Delsarte–Yudin and Cohn–Woo three-point bounds for 21 axes on ℝP⁷ with the long-range repulsion −r

N = 21 undirected axes in ℝ⁸ act as classical particles. Two at an angle θ have the distance r = sin θ. The energy E sums −r over all 210 pairs, and E₀ is its minimum.

Bounds are rounded outwards (lower ones down, upper ones up). The percentages that pairs and triples leave or close come from the printed bounds.

With t = cos²θ, a pair has f(t) = −(1 − t)^(1/2). The zonal polynomials of ℝP⁷ are P₁ = (8t − 1)/7, P₂ = (40t² − 20t + 1)/21, P₃ = (896t³ − 840t² + 180t − 5)/231, P₄ = (3840t⁴ − 5376t³ + 2240t² − 280t + 5)/429, … By the addition theorem, each structure factor S_k = 1 + (2/21) Σ_pairs P_k(t) is a sum of squares. For h = Σ c_k P_k,
E = 220.5 c₀ − 10.5 h(1) + Σ_pairs (f − h) + 10.5 Σ_(k≥1) c_k S_k,
so E₀ ≥ 220.5 c₀ − 10.5 h(1) if h ≤ f and c₁, c₂, … ≥ 0.

Where should h touch f? The uniform moments are ⟨t^j⟩ = 1/8, 3/80, … If S₁ to S_m vanished, a particle's 20 partners would have Σ t^j = 21⟨t^j⟩ − 1 = 13/8, −17/80, … up to j = m. Rule m, the Gauss or Radau quadrature for these sums, puts w partners at each root t of a polynomial. As f's derivatives are nonnegative, its Hermite interpolant there is an h ≤ f. Each has c_k ≥ 0, and proves E₀ ≥ 10.5 Σ w f. The last column is the rule's own 1 + Σ w P_(m+1)(t), which no real configuration can make negative. All entries are calculated from the unrounded t and w.
m | polynomial | t (w) | f(t) | lower bound | S_(m+1)
1 | 160t − 13 | 0.081 (20) | −0.9585 | −201.2881 | 0.66
At m = 2, the rule has a root outside (0, 1). Rule 1 has S₃ = 1.4, S₄ = 0.74, S₅ = 1.1, S₆ = 0.96, S₇ = 0.99, and nothing negative up to k = 12, so by duality those degrees add nothing.

The tangent at t = 0.08 is, to 7 decimals,
h = −0.9591663 + 0.521286(t − 0.08)
= −1.0008692 + 0.521286t
= −0.9357084 + 0.4561253 P₁.
Here f − h = (t − 0.08)² f⁽²⁾(ξ)/2 ≥ 0, h(1) = −0.479583 and E₀ ≥ −201.289.

Rule 1 needs equiangular axes with Σ_z (x·z)(z·y) = (21/8) x·y. Among the 19 triangles on a pair, positive minus negative products of cosines would number (5/8)/√t = 2.1926, so 10.5963 would be positive, which isn't an integer. About one particle, each of its partners would see others at azimuthal cosines 0.222 (×10.596), −0.399 (×8.404), so (from the unrounded values) their structure factors on S⁶ would start 0, 0, 0.87, 0.59, 1.41, 1.41.

For three distinct particles x, y, z let u = x·y, v = x·z, p = y·z − uv and q = (1 − u²)(1 − v²). The zonal polynomials of the azimuths about x become Q₀ = 1, Q₁ = p, Q₂ = (7p² − q)/6, Q₃ = (3p³ − pq)/2, Q₄ = (33p⁴ − 18p²q + q²)/16, Q₅ = (143p⁵ − 110p³q + 15pq²)/48, … Averaged over triples, for i, j of the parity of k, M_k[i, j] = 19⟨u^i v^j Q_k⟩ + ⟨u^(i+j) (1 − u²)^k⟩ is positive semidefinite, by the same addition theorem, and the Gram determinant requires q ≥ p². A semidefinite program adds this up to total degree D, and interval arithmetic verifies its bound (D = 20 lost precision and is left out).
D | moments | nearest shells t (w) with w > 0.06, uncertified | lower bound | seconds
8 | 14 | 0.08 (20) | no gain | 0.1
12 | 33 | 0.08 (20) | no gain | 0.2
16 | 63 | 0.08 (20) | no gain | 0.6

The best of 1000 numerical descents has, numerically, the same distances around every particle. Its pairs lie at t = 0.036 (×21), 0.044 (×21), 0.065 (×42), 0.082 (×42), 0.087 (×42), 0.122 (×21), 0.142 (×21), where f = −0.9820, −0.9776, −0.9669, −0.9579, −0.9555, −0.9371, −0.9264 (at the unrounded t). Its verified energy gives −201.2881 ≤ E₀ ≤ −201.2597. Random positions average −195.570, so the correlation energy (the amount that the upper bound saves) is 5.690. Pairs alone leave 0.50% of the correlation energy. Triples close 0% of that at D = 8, 0% at D = 12 and 0% at D = 16, leaving 0.50%.